An SU(N) antiferromagnet on a graph of six sites and eight bonds

Each site has one of N colours A, B, …, and Pᵢⱼ swaps two sites. Enclose the lowest eigenvalue E₀ of
  (a) H = P₁₂ + P₁₃ + P₂₄ + 2P₃₄ + P₃₅ + P₃₆ + P₄₅ + P₄₆, with N = 4
  (b) H = P₁₂ + P₁₃ + P₂₄ + P₃₄ + P₃₅ + P₃₆ + P₄₅ + P₄₆, with N = 4
  (c) H = P₁₂ + P₁₃ + P₂₄ + P₃₄ + P₃₅ + P₃₆ + P₄₅ + P₄₆, with N = 3
  (d) H = 3P₁₂ + 3P₁₃ + 3P₂₄ + 3P₃₄ + 2P₃₅ + 4P₃₆ + 2P₄₅ + 4P₄₆, with N = 3

Bounds are rounded outwards (lower ones down, upper ones up). Percentages come from the rounded numbers as printed.

(a) Each swap is ±1, so E₀ ≥ −9. A group of sites is classified by Young diagrams of at most N rows, written by their row lengths. The sum of the swaps of a new site with the group equals the content of the new box, its column minus its row (Jucys and Murphy). Too few colours forbid the lowest contents. Split H into the left sides of
  P₁₃ + P₃₄ + P₃₅ + P₃₆ ≥ −3: site 3's box has content at least 1 − N = −3
  P₂₄ + P₃₄ + P₄₅ + P₄₆ ≥ −3: site 4's box has content at least −3
  P₁₂ ≥ −1
The shared terms add up: 1 + 1 = 2 for P₃₄. So E₀ ≥ −7.

For an upper bound, take the antisymmetric states of colours AB on sites 1 and 2; ABCD on sites 3, 4, 5 and 6. A swap is −1 within a group, and between groups its mean is the chance that the two colours agree. So ⟨H⟩ = −1 + 1/4 + 1/4 + 2·(−1) − 1 − 1 − 1 − 1 = −13/2 = −6.5.

Hence −7 ≤ E₀ ≤ −6.5, a gap of 5.7% of the trial energy's depth below the spectrum's mean (at 9/4). Numerically (uncertified) E₀ ≈ −6.8253, so the upper bound has 65% of the slack.

(b) Each swap is ±1, so E₀ ≥ −8. The swaps of two new sites with a group add up to their two contents minus their own swap, which must be 1 if their boxes share a row and −1 if they share a column. Split H into the left sides of
  (1/2)(P₃₅ + P₃₆ + P₄₅ + P₄₆) ≥ −2: adding 3 and 4 to {5, 6} gives at least −2 − 3 + 1 from (1, 1), −1 + 0 − 1 from (2)
  (1/2)(P₁₃ + P₃₄ + P₃₅ + P₃₆) ≥ −3/2: site 3's box has content at least −3
  (1/2)(P₂₄ + P₃₄ + P₄₅ + P₄₆) ≥ −3/2: site 4's box has content at least −3
  P₁₂ + (1/2)P₁₃ + (1/2)P₂₄ ≥ −2
Here 1/2 + 1/2 = 1 for P₁₃, P₂₄, P₃₅, P₃₆, P₄₅, P₄₆, P₃₄. So E₀ ≥ −7.

For an upper bound, take the antisymmetric states of colours CD on sites 1 and 2; ABCD on sites 3, 4, 5 and 6. So ⟨H⟩ = −1 + 1/4 + 1/4 − 1 − 1 − 1 − 1 − 1 = −11/2 = −5.5.

Hence −7 ≤ E₀ ≤ −5.5, a gap of 20% of the trial energy's depth below the spectrum's mean (at 2). Numerically E₀ ≈ −5.9025, so the lower bound has 73% of the slack.

(c) Each swap is ±1, so E₀ ≥ −8. Split H into the left sides of
  P₁₂ + P₁₃ + P₂₄ + P₃₄ ≥ −2: adding 1 and 4 to {2, 3} gives at least 1 − 2 − 1 from (1, 1), −1 + 0 − 1 from (2)
  P₃₅ + P₃₆ + P₄₅ + P₄₆ ≥ −2: adding 3 and 4 to {5, 6} gives at least 1 − 2 − 1 from (1, 1), −1 + 0 − 1 from (2)
So E₀ ≥ −4.

For an upper bound, take the antisymmetric states of colours ABC on sites 1, 2 and 3; ABC on sites 4, 5 and 6. So ⟨H⟩ = −1 − 1 + 1/3 + 1/3 + 1/3 + 1/3 − 1 − 1 = −8/3 ≤ −2.6666.

Hence −4 ≤ E₀ ≤ −2.6666, a gap of 25% of the trial energy's depth below the spectrum's mean (at 8/3). Numerically E₀ ≈ −4.0000, so the upper bound has all of the slack.

(d) Each swap is ±1, so E₀ ≥ −24. Split H into the left sides of
  3(P₁₂ + P₁₃ + P₂₄ + P₃₄) ≥ −6: adding 1 and 4 to {2, 3} gives at least 1 − 2 − 1 from (1, 1), −1 + 0 − 1 from (2)
  2(P₃₅ + P₃₆ + P₄₅ + P₄₆) ≥ −4: adding 3 and 4 to {5, 6} gives at least 1 − 2 − 1 from (1, 1), −1 + 0 − 1 from (2)
  2P₃₆ + 2P₄₆ ≥ −4
Here 2 + 2 = 4 for P₃₆, P₄₆. So E₀ ≥ −14.

For an upper bound, take the antisymmetric states of colours ABC on sites 1, 2 and 5; ABC on sites 3, 4 and 6. So ⟨H⟩ = 3·(−1) + 3·(1/3) + 3·(1/3) + 3·(−1) + 2·(1/3) + 4·(−1) + 2·(1/3) + 4·(−1) = −32/3 ≤ −10.6666.

Hence −14 ≤ E₀ ≤ −10.6666, a gap of 18% of the trial energy's depth below the spectrum's mean (at 8). Numerically E₀ ≈ −12.8908, so the upper bound has 67% of the slack.